Lowest level of a polyomino of 14 squares with free and attractive walls

· A B C ·
· D E · ·
· F G H I
J K L · ·
M N · · ·

In the union of these 14 unit squares, a particle has the energy ∫|∇ψ|² + ∮αψ², so that ∂ψ/∂n + αψ = 0 on the boundary. Here α = −1 along the top of ABC, the top of HI and the right of C; and α = 0 (free, or Neumann) on every other wall. Bound the lowest eigenvalue λ, in the continuum. Which shared edges matter most to the lower bound?

Bounds are rounded outwards (lower ones down, upper ones up). Gaps and losses come from the printed bounds.

A constant ψ gives λ ≤ (−1×6)/14 = −3/7. Along a straight run of squares, the energy per unit probability is at least the lowest level of an interval with the same length and end coefficients.

direction | runs | length | α at the ends | level ≥
along x | ABC | 3 | −1, 0 | −1.010
along x | DE, MN | 2 | 0, 0 | 0
along x | FGHI | 4 | 0, 0 | 0
along x | JKL | 3 | 0, 0 | 0
along y | ADFKN | 5 | −1, 0 | −1.001
along y | BEGL | 4 | −1, 0 | −1.002
along y | C, H, I | 1 | −1, 0 | −1.440
along y | JM | 2 | 0, 0 | 0

No square's two runs are cheaper than C's, so slicing gives λ ≥ −2.45.

From above, try a piecewise bilinear ψ with these corner values:

 ·  1  2  7 19  ·
 ·  0  1  3 11  ·
 ·  0  0  0  0  0
 0  0  0  0  0  0
 0  0  0  0  ·  ·
 0  0  0  ·  ·  ·

Summed over A to N, ∫|∇ψ|² = (12 + 120 + 832 + 4 + 34 + 0 + 0 + 0 + 0 + 0 + 0 + 0 + 0 + 0)/6 = 167 and ∫ψ² = (42 + 438 + 4012 + 4 + 52 + 0 + 0 + 0 + 0 + 0 + 0 + 0 + 0 + 0)/36 = 379/3. The integral of ψ² is 436 where α = −1. So λ ≤ −807/379 ≤ −2.129.

Hersch's method gives each shared edge its own number p, and adds p∫ψ² over that edge to the energy on one side and −p∫ψ² on the other, which changes nothing in total. Each square then separates into intervals with these Robin coefficients at their ends (α at walls), and λ is at least the lowest square's level. The table gives each interval's two coefficients and its ground state, with rounded constants and coordinates measured within the square, and adds up the exact levels, each rounded down.

square | x ends: ground state | y ends: ground state | level ≥
A | (0, −0.97): cosh(1.17x) | (1.06, −1): sinh(0.991y + 1.7) | −1.380 − 0.982 = −2.362
B | (0.97, −1.22): cosh(1.25x + 1.0) | (1.75, −1): sinh(0.899y + 0.57) | −1.551 − 0.809 = −2.360
C | (1.22, −1): sinh(0.967x + 1.1) | (0, −1): cosh(1.20y) | −0.936 − 1.440 = −2.376
D | (0, −0.95): cosh(1.16x) | (1.42, −1.06): sinh(1.01y + 0.90) | −1.341 − 1.030 = −2.371
E | (0.95, 0): cos(0.844(1−x)) | (1.85, −1.75): sinh(1.75y + 1.8) | 0.712 − 3.052 = −2.340
F | (0, −0.36): cosh(0.638x) | (1.83, −1.42): sinh(1.40y + 1.0) | −0.408 − 1.952 = −2.360
G | (0.36, 0.92): cos(1.05x − 0.33) | (1.41, −1.85): cosh(1.86y + 0.99) | 1.102 − 3.469 = −2.367
H | (−0.92, 0.72): cosh(0.959(1−x) + 0.97) | (0, −1): cosh(1.20y) | −0.921 − 1.440 = −2.361
I | (−0.72, 0): cosh(0.965(1−x)) | (0, −1): cosh(1.20y) | −0.931 − 1.440 = −2.371
J | (0, −1.7): cosh(1.80x) | (1.23, 0): cos(0.926(1−y)) | −3.227 + 0.856 = −2.371
K | (1.7, −0.02): sin(1.01x + 0.54) | (1.52, −1.83): cosh(1.84y + 1.2) | 1.027 − 3.382 = −2.355
L | (0.02, 0): cos(0.141(1−x)) | (0, −1.41): cosh(1.54y) | 0.019 − 2.386 = −2.367
M | (0, −0.38): cosh(0.658x) | (0, −1.23): cosh(1.39y) | −0.434 − 1.938 = −2.372
N | (0.38, 0): cos(0.580(1−x)) | (0, −1.52): cosh(1.64y) | 0.336 − 2.687 = −2.351

Hence λ ≥ −2.376, set by C. Subdividing tightens this. Each row below uses the optimal p on its grid for the lower bound, and Rayleigh–Ritz with piecewise biquadratic functions for the upper one. Graded parts grow as 1:3:5:… from both ends.

parts per side | numbers p | functions | lower | upper | gap/(−upper) | time
1 | 17 | 79 | −2.373 | −2.350 | 0.98% | 10 ms
2 equal | 90 | 269 | −2.3655 | −2.3562 | 0.39% | 20 ms
4 graded | 404 | 985 | −2.3606 | −2.3580 | 0.11% | 50 ms
8 graded | 1704 | 3761 | −2.35902 | −2.35835 | 0.028% | 0.2 s
16 graded | 6992 | 14689 | −2.35858 | −2.35840 | 0.0076% | 0.7 s

The undivided squares give −2.373 with optimal p. Here one edge at a time is held at p = 0, a plain Neumann cut, and the others are re-optimized.

edge | size of its best p | λ ≥ | loss
B–C | 1.23 | −2.879 | 0.506
B–E | 1.76 | −2.436 | 0.063
A–B | 0.98 | −2.411 | 0.038
A–D | 1.06 | −2.378 | 0.005
D–E | 0.95 | −2.376 | 0.003
E–G | 1.85 | −2.375 | 0.002
D–F | 1.43 | −2.374 | 0.001
G–H | 0.93 | −2.373 | <0.001
F–K | 1.83 | −2.373 | <0.001
G–L | 1.41 | −2.373 | <0.001
H–I | 0.72 | −2.373 | <0.001
F–G | 0.35 | −2.373 | <0.001
J–K | 1.70 | −2.373 | <0.001
K–N | 1.53 | −2.373 | <0.001

No other edge costs more than the last row. The largest p, 1.85 at E–G, isn't the most needed: its two squares hold 0.7% of the best trial state, and those of B–C hold 98%.